A spin glass with unequal bonds on the simple cubic lattice, repeating every 27 sites

The infinite simple cubic lattice consists of the integer points (x, y, z), with metric R² = x² + y² + z². Spins σ = ±1 have H = −Σ J σσ′, with bonds on the pairs at R² = 1. The couplings have periods (3,0,0), (0,3,0) and (0,0,3). A cell's sites are a (0,0,0), b (1,0,0), c (2,0,0), d (0,1,0), e (1,1,0), f (2,1,0), g (0,2,0), h (1,2,0), i (2,2,0), j (0,0,1), k (1,0,1), l (2,0,1), m (0,1,1), n (1,1,1), o (2,1,1), p (0,2,1), q (1,2,1), r (2,2,1), s (0,0,2), t (1,0,2), u (2,0,2), v (0,1,2), w (1,1,2), x (2,1,2), y (0,2,2), z (1,2,2), A (2,2,2). Two letters name a bond, which may cross into the next cell. Unless listed, J = 1.

Sample 1: J = −1 on bk, cu, df, ef, en, ir, no, or, pr, sy, tz, ux; J = −2 on jm, lo; J = 2 on ab, ac, as, bt, eh, gy, hz, js, kq, py, tw, uA, zA; J = −3 on ox, qz, sv, wx; J = 3 on de, dg, dv, hq, jk, kl, kt, st, vw, vx, xA.
Sample 2: J = −1 on ac, be, dm, dv, fi, gi, gy, lo, lr, mn, mo, mv, nq, pr, sy, tu; J = −2 on aj, bt, en, hi, kt, mp, qr, rA, yz; J = 2 on bh, ci, cu, df, dg, fx, gh, qz, vx; J = −3 on ab, de, eh, hq, jm, kn, uA, vy, zA; J = 3 on kl, kq, nw, sv, wz.
Sample 3: J = −1 on ac, ef, eh, jk, lr, or, vw, yz, yA, zA; J = −2 on hi; J = 2 on bk, cl, de, dv, gh, hz, lo, mv, sv, tu, uA, vy; J = −3 on mn, pr, rA, st, wx; J = 3 on ag, bh, cf, en, ew, fi, fo, gp, hq, jm, jp, no, qz, su.
Sample 4: J = −1 on be, cf, fi, hq, iA, kl, mn, mo, mv, nq, py, sy, wx; J = −2 on bh, hi, st; J = 2 on de, df, gi, gy, kq, lo, lu, or, qz, xA, zA; J = −3 on aj, ci; J = 3 on bc, bk, dm, fo, gp, hz, ir, jk, jl, jp, kt, mp, pq, qr, sv, tw, ux, vy, yz.

Bound each sample's ground-state energy per cell, E₀, over all configurations of the infinite lattice.

Per cell, E = −S + 2W, where S is the sum of the strengths |J|, and W is that sum over the broken (positive) terms. A loop with a negative product of J is frustrated: it must break a bond. If such loops are weighted so that those through each term add to at most its strength, their total weight is at most W. Those tried here repeat no letter, and loops must close in the infinite lattice.

Sample 1 has S = 126. Its shortest candidates have 4 terms (abkj, acfd, acus, admj, advs, agys, bcfe, bclk, bcut, bhqk, bhzt, cfol, ciAu, cirl, denm, dfig, dfom, dfxv, efih, efon, ehqn, hirq, jknm, jlrp, jpys, loxu, moxv, noxw, nqzw, pqzy, prAy, qrAz, stwv, suAy, tuAz, wxAz), and the best weights give W ≥ 19. Breaking ad, bk, cl, cu, df, ef, en, kn, lu, mo, no, pq, pr, qr, sy, tw, tz, wz in every cell would pay for these, but gives agirlj no break. Allowing up to 6, 8 terms (344, 3108 candidates) gives 108/5, 22.
The certificate puts weight 2 on stwv; 1 on abkj, bhzt, ehqn, jknm, loxu, noxw, pqzy, wxAz; 1/2 on advs, bcut, cfol, cirl, ciAu, dfxv, dfig, efih, moxv, prAy, qrAz, suAy, advmjs, abedvs, bcfxwe, ehiAxw, girljp, jlkqrp, kqzAut, moxvyp, suAxvy, aghzqkjs, abtkqzhg, defolkjm. So E₀ ≥ −126 + 2·22 = −82.
Setting σ = −1 only on a, b, d, e, g, h, m, p, q, r, x, A, and reversing all spins with each step of (3,0,0), (0,3,0) or (0,0,3), breaks ag, aj, bc, bh, ci, df, hi, jl, lo, mn, mv, no, nq, py, su, sv, zA, so W = 22 and E₀ = −82. The shortest loops proved 86% of W. A ground state can break terms with spare strength only at zero density, and here these are ac, de, dg, dm, dv, gp, gy, hq, js, kl, kt, mp, or, st, vw, vx, xA.

Sample 2 has S = 127. Its shortest candidates have 4 terms (abed, abhg, acfd, acus, admj, advs, agpj, bcfe, bcih, benk, bhqk, bhzt, cfol, ciAu, cirl, dfxv, dgyv, efih, efon, ehzw, fiAx, firo, ghqp, hirq, jknm, jkts, jlom, jpys, kqzt, loxu, lrAu, mnqp, morp, mpyv, nqzw, orAx, pqzy, qrAz, tuAz, tuxw, vxAy, wxAz), and the best weights give W ≥ 39/2. Breaking ad, ag, bk, dv, hz, iA, jk, pq, py, qz, su, tu, xA in every cell and bc, ef, fo, hi, ir, lo, lr, lu, mo, pr in 1/2 of the cells would pay for these, but gives ajpgys no break. Allowing up to 6 terms (348 candidates) gives 21.
The certificate puts weight 1 on admj, abhg, acus, bhqk, ciAu, dfxv, efih, ghqp, hirq, jpys, jknm, jlom, lrAu, nqzw, qrAz, tuAz, wxAz, behzwt, cfonkl, dewvyg, mproxv. So E₀ ≥ −127 + 2·21 = −85.
Setting σ = +1 only on b, c, e, i, j, k, l, p, q, y, A breaks be, bh, cf, cu, dm, dv, ef, ew, gp, ir, js, lu, mn, mo, mv, qz, tu, xA, so W = 21 and E₀ = −85. The shortest loops proved 93% of W. Strength is spare on ab, aj, bc, bt, ci, de, df, dg, eh, en, fx, gi, kl, kn, kq, kt, mp, nw, st, sv, ux, vy, yz, yA.

Sample 3 has S = 132. Its shortest candidates have 4 terms (abkj, abts, acfd, acig, aclj, acus, bcfe, bcih, cirl, dehg, denm, dewv, efih, efon, ehqn, ehzw, firo, ghzy, giAy, girp, hirq, jkqp, klrq, mnqp, norq, noxw, pqzy, prAy, suAy, tuAz, tuxw, vxAy), and the best weights give W ≥ 15. Breaking ab, ac, bc, dm, ef, eh, ir, nw, pq, qr, tw, tz, vw, yz, yA in every cell would pay for these, but gives adenkj no break. Allowing up to 6 terms (320 candidates) gives 17.
The certificate puts weight 1 on abts, acfd, bcih, denm, dewv, ehzw, efon, firo, ghzy, klrq, mnqp, noxw, suAy, tuxw, tuAz, aghbkj, enofxw. So E₀ ≥ −132 + 2·17 = −98.
Setting σ = +1 only on b, e, h, k, n, q, r, t, w, z breaks ab, ac, bc, de, eh, gh, ir, kl, no, pq, tu, yA, so W = 17 and E₀ = −98. The shortest loops proved 88% of W.

Sample 4 has S = 137. Its shortest candidates have 4 terms (abed, abhg, abkj, abts, acfd, acig, aclj, admj, agpj, agys, bcih, bclk, benk, bewt, bhzt, cfol, cfxu, cirl, denm, dfig, dfom, efxw, firo, ghqp, giAy, jknm, jkts, jlom, jmvs, klon, klrq, klut, morp, norq, noxw, nqzw, pqzy, prAy, stwv, suAy, tuxw, wxAz), and the best weights give W ≥ 19. Breaking ab, ag, be, bh, cf, cl, fi, hq, jm, js, kl, mn, mo, nq, py, vw, wx, yA in every cell would pay for these, but gives adenkj no break. Allowing up to 6 terms (338 candidates) gives 23.
The certificate puts weight 2 on bcirqk; 1 on admj, agpj, aclj, bhzt, bcih, cfxu, denm, dfom, firo, ghqp, jkts, klut, norq, pqzy, stwv, suAy, wxAz, abedvs, dfehig, giAxvy, mpqzyv. So E₀ ≥ −137 + 2·23 = −91.
Setting σ = +1 only on i breaks aj, be, bh, cf, gi, hq, ir, kl, mn, mo, mv, nq, py, st, sy, wx, so W = 23 and E₀ = −91. The shortest loops proved 83% of W.

All this took 5 s.